Choosing moments to bound the energy of a seven-site cluster with nine bonds in the Hubbard model

The seven sites have one orbital each, and the nine bonds are 1–2–…–7, 1–7, 2–7 and 3–6. The Hamiltonian is H = −Σ tᵢⱼhᵢⱼ + U Σ nᵢ↑nᵢ↓, where hᵢⱼ = Σσ (c†ᵢσ cⱼσ + h.c.) hops along a bond. The hopping tᵢⱼ is 0.3 on 4–5, and 1 on the other bonds, with U = 4.

E₀ is the lowest energy of this finite lattice model with seven electrons. Which of 11 families of constraints raise a lower bound on it most cheaply?

Bounds are rounded outwards (lower ones down, upper ones up), and in the table of candidates, shares between 1.5% and 2% are rounded down. Unless stated otherwise, gaps and percentages come from the printed numbers.

The one-electron levels are −2.613, −1.268, −0.654, 0.341, 0.670, 1.241 and 2.283, so seven free electrons leave an open shell, with one in the orbital at 0.341, at a total of −8.73. With the interaction, the best determinant found gives E₀ ≤ −3.1952, and a Lanczos vector of spin 1/2 over 1225 determinants gives E₀ ≤ −3.8827. Their difference, 0.6875, serves as the correlation energy.

A ground state chosen with total Sᶻ = ½ makes the matrix ⟨A†B⟩ positive semidefinite for A, B in any list of operators, and has ⟨A†(Σnᵢ − 7)⟩ = ⟨A†(Sᶻ − ½)⟩ = 0, so the least ⟨H⟩ under these conditions is a lower bound. The first list has 1, cᵢσ, nᵢ, nᵢ↑nᵢ↓, cᵢ↑cᵢ↓, the spins Sᵢ and their adjoints. Averaging over the symmetry (2↔7, 3↔6, 4↔5) leaves 159 unknown moments, and the bound is −8.5374. No state has the optimal moments found. They make site 3 empty, single and double with probabilities p₀ = 0.000, p₁ = 1.000 and p₂ = 0.000, for which Cauchy–Schwarz limits √(⟨h₂₃⟩² + ⟨h₃₄⟩² + ⟨h₃₆⟩²) to √(8p₁)(√p₀ + √p₂) = 0.00, yet they have √(1.061² + 1.377² + 0.617²) = 1.84.

At site 2 the equations of motion are
  [c₂↑, H] = −c₁↑ − c₃↑ − c₇↑ + 4n₂↓c₂↑,
  [n₂↓c₂↑, H] = 4n₂↓c₂↑ − (n₂↓c₁↑ − S⁻₂c₁↓ + c†₁↓c₂↑c₂↓) − (n₂↓c₃↑ − S⁻₂c₃↓ + c†₃↓c₂↑c₂↓) − (n₂↓c₇↑ − S⁻₂c₇↓ + c†₇↓c₂↑c₂↓).
They suggest some of these 11 candidates, each taken together with adjoints, spin-rotated images and i ↔ j:
- Hubbard operators: nᵢ↓cᵢ↑ on the 7 sites
- hops: Σσ c†ᵢσ cⱼσ on the 9 bonds
- triplet pairs: cᵢ↑cⱼ↑ on the 9 bonds
- spin-dressed electrons: Sᶻᵢcⱼ↑ + S⁻ᵢcⱼ↓ on the 9 bonds
- pair-dressed holes: c†ⱼ↓cᵢ↑cᵢ↓ on the 9 bonds
- electron triples: cᵢ↑cᵢ↓cⱼ↑ on the 9 bonds
- spin-dressed Hubbard operators: Sᶻᵢ(nⱼ↓ − ½)cⱼ↑ + S⁻ᵢ(nⱼ↑ − ½)cⱼ↓ on the 9 bonds
- distant charge dressings: nᵢcₖ↑ on the 8 pairs i, k two bonds apart
- distant pair dressings: c†ₖ↓cᵢ↑cᵢ↓ on the 8 pairs i, k two bonds apart
- two-site density matrices: ρ ⪰ 0 on the 9 bonds
- three-site density matrices: ρ ⪰ 0 on the 13 connected triples

Each round tries every candidate left. The table gives the share of the remaining gap that it closes, and in brackets the moments that it adds. Of those that close at least 2% and a third of the round's largest share, the best per added moment is kept. A row ends when its family is kept. We stop after six rounds. Figures for sets whose bounds aren't printed use unrounded values.

candidate | round 1 | round 2 | round 3 | round 4 | round 5 | round 6
Hubbard operators | 81% (66) | 69% (36)
hops | 47% (132) | 24% (114) | 0.2% (114) | 1% (96) | 0.5% (96) | <0.1% (56)
triplet pairs | 1% (93) | 4% (84) | 0.4% (84) | 0% (84) | 0% (84) | 0% (47)
spin-dressed electrons | 0.1% (275) | 29% (245) | 58% (332)
pair-dressed holes | 44% (229) | 13% (211) | 12% (301) | 11% (497) | 9% (680) | 10% (492)
electron triples | 0% (217) | 8% (193) | 0.4% (193) | 0.3% (177) | 0.1% (177) | 0.1% (88)
spin-dressed Hubbard operators | 0.1% (308) | 9% (278) | 26% (332) | 30% (477)
distant charge dressings | 7% (212) | 5% (212) | 3% (256) | 3% (471) | 1.9% (622) | 3% (496)
distant pair dressings | 3% (195) | 7% (195) | 3% (259) | 4% (454) | 4% (583) | 5% (481)
two-site density matrices | 42% (30)
three-site density matrices | 73% (1140) | 54% (1110) | 29% (1086) | 21% (914) | 23% (765)

round | added | moments | largest block | seconds for the kept set | E₀ ≥ | gap/correlation energy
1 | two-site density matrices | 189 | 11 | 0.1 | −6.6024 | 396%
2 | Hubbard operators | 225 | 11 | 0.2 | −4.7252 | 123%
3 | spin-dressed electrons | 557 | 17 | 0.5 | −4.2388 | 52%
4 | spin-dressed Hubbard operators | 1034 | 26 | 1 | −4.1324 | 36%
5 | three-site density matrices | 1799 | 26 | 6.1 | −4.0760 | 28%
6 | pair-dressed holes | 2291 | 35 | 11 | −4.0571 | 25%

The spin-dressed electrons work together with the two-site density matrices: they raise the bound by 0.003 in round 1, but by 0.793 in round 2. Once the Hubbard operators are in, the gain from three-site density matrices falls from 1.463 to 0.241. Leaving one family out of the final set multiplies its gap by 1.00 (two-site density matrices), 3.0 (Hubbard operators), 2.2 (spin-dressed electrons), 1.31 (spin-dressed Hubbard operators), 1.31 (three-site density matrices) and 1.11 (pair-dressed holes).

Here are some uncertified moments of the optima found, beside the symmetry-averaged trial state's. Some spin correlations are left out.

moment | round 1 | round 2 | round 6 | trial state
⟨n₁⟩ | 1.006 | 1.004 | 0.978 | 1.016
⟨n₂⟩ | 0.994 | 0.994 | 0.990 | 0.967
⟨n₃⟩ | 1.004 | 1.004 | 1.018 | 1.022
⟨n₄⟩ | 0.998 | 1.001 | 1.002 | 1.003
⟨n₁↑n₁↓⟩ | 0.061 | 0.077 | 0.079 | 0.085
⟨n₂↑n₂↓⟩ | 0.055 | 0.089 | 0.103 | 0.102
⟨n₃↑n₃↓⟩ | 0.051 | 0.109 | 0.129 | 0.132
⟨n₄↑n₄↓⟩ | 0.047 | 0.051 | 0.066 | 0.069
⟨h₁₂⟩ | 0.889 | 0.920 | 0.849 | 0.687
⟨h₂₃⟩ | 1.163 | 0.907 | 0.876 | 0.819
⟨h₂₇⟩ | 0.701 | 0.607 | 0.529 | 0.829
⟨h₃₄⟩ | 1.063 | 0.986 | 1.046 | 1.077
⟨h₃₆⟩ | 0.881 | 0.723 | 0.639 | 0.589
⟨h₄₅⟩ | 0.862 | 0.256 | 0.189 | 0.194
⟨S₁·S₂⟩ | – | – | −0.253 | −0.143
⟨S₂·S₃⟩ | – | – | −0.234 | −0.206
⟨S₂·S₇⟩ | – | – | −0.041 | −0.210
⟨S₃·S₄⟩ | – | – | −0.372 | −0.385
⟨S₃·S₆⟩ | – | – | −0.135 | −0.121
⟨S₄·S₅⟩ | – | – | −0.154 | −0.065

With the multipliers checked in interval arithmetic, the families kept give −4.0571 ≤ E₀ ≤ −3.8827. For other values of U, here is the bracket with the first list and Hubbard operators, and the share of it that one more family closes.

U | −8 | −2 | 1 | 2 | 8 | 16
E₀ ≤ | −28.029 | −12.647 | −7.115 | −5.761 | −2.230 | −1.170
E₀ ≥ | −29.354 | −13.037 | −7.262 | −6.206 | −3.144 | −1.789
hops | 0% | 0% | 0% | 0% | 0% | 0%
triplet pairs | 0% | 0% | 0% | 0% | 0% | 0%
spin-dressed electrons | 17% | 29% | 62% | 60% | 64% | 68%
pair-dressed holes | 27% | 33% | 25% | 15% | 7% | 4%
electron triples | 0% | 0% | 0% | 0% | 0% | 0%
spin-dressed Hubbard operators | 9% | 11% | 17% | 14% | 36% | 64%
distant charge dressings | 17% | 18% | 11% | 6% | 1% | 0.2%
distant pair dressings | 16% | 16% | 11% | 6% | 1% | 0.1%
two-site density matrices | 25% | 16% | 11% | 6% | 5% | 6%
three-site density matrices | 54% | 42% | 38% | 35% | 34% | 37%